The three lowest ³D levels of H⁻, with the repulsion screened at κ = 0.2

Two electrons move in continuous space around a fixed nucleus of charge 1. In atomic units,
H = p₁²/2 + p₂²/2 − 1/r₁ − 1/r₂ + exp(−0.2r₁₂)/r₁₂.
The ³D sector has L = 2, even parity and antisymmetry in the positions of 1 and 2. Its continuum starts at E∞ = −0.5, the 1s energy of H. Enclose its lowest levels E₁ ≤ E₂ ≤ E₃, relative to the binding energies Bₖ = E∞ − Eₖ, taking the bound on E₄ from a homotopy.

Bounds and the final ranges are rounded outwards (lower ends down, upper ends up), but Ritz values along the path to the nearest. Gaps, shortfalls and margins come from the printed numbers, unless stated otherwise.

The start. Dropping exp(−0.2r₁₂)/r₁₂ leaves the hydrogenic H(0), whose lowest ³D levels are at least −0.55556 (1s3d), −0.53125 (1s4d), −0.52000 (1s5d), −0.51389 (1s6d), −0.51021 (1s7d), −0.50782 (1s8d), −0.50618 (1s9d), −0.50500 (1s10d), −0.50414 (1s11d), −0.50348 (1s12d) and −0.50296 (1s13d).

The homotopy. H(t) = H(0) + t × exp(−0.2r₁₂)/r₁₂ increases with t, so a lower bound on a level holds for all later t. Each step picks a t at which level j is still under the known bound ρ on level j + 1, and bounds level j by Temple's inequality, Eⱼ ≥ ⟨H⟩ − σ²/(ρ − ⟨H⟩), for a function of 179 terms with variance σ². It starts from H(0)'s level 5, and rounds each bound down:
t | known | ⟨H(t)⟩ | σ² | new
1 | E₅ ≥ −0.51021 | −0.512180 | 1.30e-8 | E₄ ≥ −0.51219
So the index falls from 5 to 4, and that level's Ritz value at t = 1 is −0.51218.

The lowest Ritz values along the path, in the homotopy's space of 179 terms:
t | E₁ | E₂ | E₃ | E₄
0 | −0.55556 | −0.53125 | −0.52000 | −0.51389
0.25 | −0.55055 | −0.52937 | −0.51907 | −0.51336
0.5 | −0.54681 | −0.52784 | −0.51829 | −0.51290
0.75 | −0.54395 | −0.52658 | −0.51763 | −0.51251
1 | −0.54171 | −0.52555 | −0.51707 | −0.51218

Temple and Lehmann. Take the bound on E₄ as ρ = −0.51219. No level lies between E₃ and ρ, so (H − E₃)(H + 0.51219) ≥ 0. Any ψ with ⟨H⟩ < −0.51219 and variance σ² then gives E₃ ≥ ⟨H⟩ − σ²/(−0.51219 − ⟨H⟩). Temple's bound uses the third Rayleigh–Ritz function, and Lehmann's the function that maximizes the right-hand side, among
ψ = [w₂²P(Ω) + w₁w₂P(Ω − 2) + w₁²P(Ω − 4)] exp(−r₁ − 0.13r₂) + [w₂²P(Ω − 2) + w₁w₂P(Ω − 3)] exp(−r₁ − r₂) − (1 ↔ 2),
where wⱼ = xⱼ + iyⱼ, and each P(n) is any polynomial of degree n in r₁, r₂, r₁₂ (absent for n < 0). The table gives the Ritz upper bound, that function's variance, the two lower bounds, and the gap from Lehmann to Ritz.
Ω | terms | Ritz | σ² | Temple | Lehmann | gap/B₃ | seconds
1 | 4 | −0.029 | 0.0840 | – | – | – | 0.04
2 | 12 | −0.5156 | 1.46e-5 | −0.5199 | −0.5185 | 0.17 | 0.1
3 | 28 | −0.51681 | 2.69e-5 | −0.5227 | −0.51727 | 0.027 | 0.3
4 | 57 | −0.51701 | 2.98e-5 | −0.5232 | −0.51713 | 0.0070 | 0.6
5 | 103 | −0.517049 | 1.42e-5 | −0.5200 | −0.517092 | 0.0025 | 2
6 | 171 | −0.517064 | 3.65e-6 | −0.51782 | −0.517080 | 9.4e-4 | 4
Up to Ω = 1 the Ritz value exceeds −0.51219, so no lower bound is given. Interval arithmetic certifies −0.517080 ≤ E₃ ≤ −0.517064, and the upper bound gives the scale B₃ ≈ 0.01706.

A certificate of 12 terms:
ψ = (1 + 0.0782r₂ + 0.00566r₁₂ − 0.0133r₂² − 0.00012r₁r₂ + 0.000122r₁r₁₂ − 0.000176r₁₂² + 0.000293r₂³ − 0.0000000581r₁r₁₂² + 0.00000161r₁₂³) w₂² exp(−r₁ − 0.13r₂) + (−1.15r₂ + 0.981r₁₂) w₂² exp(−r₁ − r₂) − (1 ↔ 2)
has ⟨H⟩ ≈ −0.514409 and σ² ≈ 6.35e-6. Subtracting 6.35e-6/0.002219 gives E₃ ≥ −0.51728, which is 0.013 B₃ short of the upper bound. Refitting without each term in turn, with unrounded coefficients, multiplies the shortfall by 1.1, 1.0, 1.1, 1.7, 1.0, 1.0, 1.0, 3.5, 1.0, 1.0, 1.0, 1.1.

Uncertified moments of three trial functions for E₃, where a cusp is the mean logarithmic slope of ψ at contact:
function | Ritz, Ω = 2 | Lehmann, Ω = 2 | Ritz, Ω = 6
⟨r₁⟩ = ⟨r₂⟩ | 28.50 | 28.52 | 21.17
⟨r₁₂⟩ | 55.53 | 55.55 | 40.87
⟨1/r₁₂⟩ | 0.02185 | 0.02001 | 0.03286
cusp in r₁ (Kato's value: −1) | −1.000 | −1.000 | −1.000

Level 2. The lower bound on E₃ now serves as ρ = −0.51708, with
ψ = [w₂²P(Ω) + w₁w₂P(Ω − 2) + w₁²P(Ω − 4)] exp(−r₁ − 0.21r₂) + [w₂²P(Ω − 2) + w₁w₂P(Ω − 3)] exp(−r₁ − r₂) − (1 ↔ 2).
Ω | terms | Ritz | σ² | Temple | Lehmann | gap/B₂ | seconds
1 | 4 | −0.5239 | 2.44e-4 | −0.560 | −0.540 | 0.63 | 0.04
2 | 12 | −0.5253 | 4.42e-5 | −0.5307 | −0.5265 | 0.047 | 0.1
3 | 28 | −0.52552 | 9.57e-6 | −0.5267 | −0.52587 | 0.014 | 0.3
4 | 57 | −0.525546 | 1.63e-6 | −0.52574 | −0.525572 | 0.0010 | 0.7
5 | 103 | −0.5255473 | 2.15e-7 | −0.525573 | −0.5255551 | 3.1e-4 | 2
6 | 171 | −0.52554749 | 2.05e-8 | −0.5255500 | −0.5255488 | 5.1e-5 | 4
At Ω = 2, by the unrounded values, Lehmann gives up about 3.8e-4 in ⟨H⟩ to cut σ² from 4.42e-5 to 1.17e-5. So −0.5255488 ≤ E₂ ≤ −0.52554749, and the upper bound gives the scale B₂ ≈ 0.02555.

A certificate of 11 terms:
ψ = (1 + 0.036r₁₂ + 0.0081r₂² − 0.0014r₁r₂ + 0.0015r₁r₁₂ − 0.0016r₁₂² − 0.00065r₂³ − 0.0000013r₁r₁₂² + 0.000023r₁₂³) w₂² exp(−r₁ − 0.21r₂) + (−0.9r₂ + 0.47r₁₂) w₂² exp(−r₁ − r₂) − (1 ↔ 2)
has ⟨H⟩ ≈ −0.523763 and σ² ≈ 1.48e-5. Subtracting 1.48e-5/0.006683 gives E₂ ≥ −0.52598, which is 0.017 B₂ short of the upper bound. Refitted without each term in turn, the shortfall grows by factors of 1.6, 1.3, 1.4, 1.1, 1.1, 1.2, 3.6, 1.0, 1.2, 1.1, 1.1.

What mattered for E₂. With the space at Ω = 5 restricted in one way at a time, the unrounded bounds lie this far from the unrounded Ritz value at Ω = 6, in units of B₂:
restriction | terms | Ritz above | Lehmann below
full space | 103 | 4.2e-6 | 3.0e-4
without exp(−r₁ − r₂) | 80 | 8.6e-5 | 5.7e-4
no r₁₂ in P | 46 | 7.5e-4 | 8.7e-4
even powers of r₁₂ in P | 65 | 1.3e-4 | 6.7e-4
P linear in r₁₂ | 75 | 1.7e-5 | 5.4e-4
P quadratic in r₁₂ | 91 | 4.4e-6 | 3.1e-4
only the factor w₂² | 76 | 1.4e-5 | 4.4e-4

Level 1. The lower bound on E₂, rounded down, now serves as ρ = −0.5256, with
ψ = [w₂²P(Ω) + w₁w₂P(Ω − 2) + w₁²P(Ω − 4)] exp(−r₁ − 0.37r₂) + [w₂²P(Ω − 2) + w₁w₂P(Ω − 3)] exp(−r₁ − r₂) − (1 ↔ 2).
Ω | terms | Ritz | σ² | Temple | Lehmann | gap/B₁ | seconds
0 | 1 | −0.525 | 0.00194 | – | – | – | 0.02
1 | 4 | −0.5402 | 1.91e-4 | −0.554 | −0.5478 | 0.18 | 0.04
2 | 12 | −0.54165 | 1.45e-5 | −0.54256 | −0.54191 | 0.0062 | 0.1
3 | 28 | −0.5417106 | 1.01e-6 | −0.541774 | −0.541728 | 4.2e-4 | 0.3
4 | 57 | −0.5417129 | 5.10e-8 | −0.5417161 | −0.5417146 | 4.1e-5 | 0.7
5 | 103 | −0.5417129861 | 5.381e-9 | −0.54171333 | −0.54171317 | 4.4e-6 | 2
6 | 171 | −0.54171298764 | 5.22e-10 | −0.541713021 | −0.541713009 | 5.1e-7 | 4
Up to Ω = 0 the Ritz value exceeds −0.5256, so no lower bound is given. At Ω = 2, by the unrounded values, Lehmann gives up about 6.8e-5 in ⟨H⟩ to cut σ² from 1.45e-5 to 5.07e-6. So −0.541713009 ≤ E₁ ≤ −0.54171298764, and the upper bound gives the scale B₁ ≈ 0.04171.

A certificate of 10 terms:
ψ = (r₂ + 0.33r₁₂ − 0.098r₁r₂ + 0.097r₁r₁₂ − 0.019r₁₂² + 0.0069r₂³ + 0.0053r₁r₂r₁₂ − 0.0052r₁r₁₂² + 0.0004r₁₂³) w₂² exp(−r₁ − 0.37r₂) + (2.5) w₂² exp(−r₁ − r₂) − (1 ↔ 2)
has ⟨H⟩ ≈ −0.5417014 and σ² ≈ 1.315e-6. Subtracting 1.315e-6/0.0161014 gives E₁ ≥ −0.541784, which is 0.0017 B₁ short of the upper bound. Refitted without each term in turn, the shortfall grows by factors of 23, 3.8, 4.3, 4.2, 2.0, 50, 2.1, 2.0, 1.5, 3.5.

Where the slack in E₁ is. By quadrature, each range of the larger distance holds these shares of the Ritz function's probability and variance:
max(r₁, r₂) | probability at Ω = 5 | σ² at Ω = 2 | σ² at Ω = 5
below 0.5 | < 0.1% | 0.2% | 0.2%
0.5 to 3 | < 0.1% | 48.9% | 25.2%
3 to 10 | 16.1% | 33.9% | 62.4%
10 to 40 | 83.9% | 17.0% | 12.0%
above 40 | < 0.1% | < 0.1% | 0.2%

What the starting level buys:
start at t = 0 | steps in t | E₄ ≥ | margin over E₃'s upper bound, in B₃
E₄ ≥ −0.51389 | none | −0.51389 | 0.19
E₅ ≥ −0.51021 | 1 | −0.51219 | 0.29
E₆ ≥ −0.50782 | 1, 1 | −0.51219 | 0.29
E₇ ≥ −0.50618 | 1, 1, 1 | −0.51219 | 0.29
E₈ ≥ −0.505 | 1, 1, 1, 1 | −0.51219 | 0.29
E₉ ≥ −0.50414 | 1, 1, 1, 1, 1 | −0.51219 | 0.29
E₁₀ ≥ −0.50348 | 1, 1, 1, 1, 1, 1 | −0.51219 | 0.29
E₁₁ ≥ −0.50296 | 1, 1, 1, 1, 1, 1, 1 | −0.51219 | 0.29

What follows. One unit of energy is about 27.211 eV, and the approximate values come from the lower ends. The last 2 columns show how far each lower bound falls short of the best upper one, divided by that level's scale.
k | Bₖ | ≈ Bₖ in eV | H(0) | Lehmann
1 | 0.04171298764 to 0.04171300900 | 1.14 | 0.33 | 5.1e-7
2 | 0.02554749 to 0.02554880 | 0.695 | 0.22 | 5.1e-5
3 | 0.017064 to 0.017080 | 0.464 | 0.17 | 9.4e-4
The fourth ³D level is bound by at most 0.013.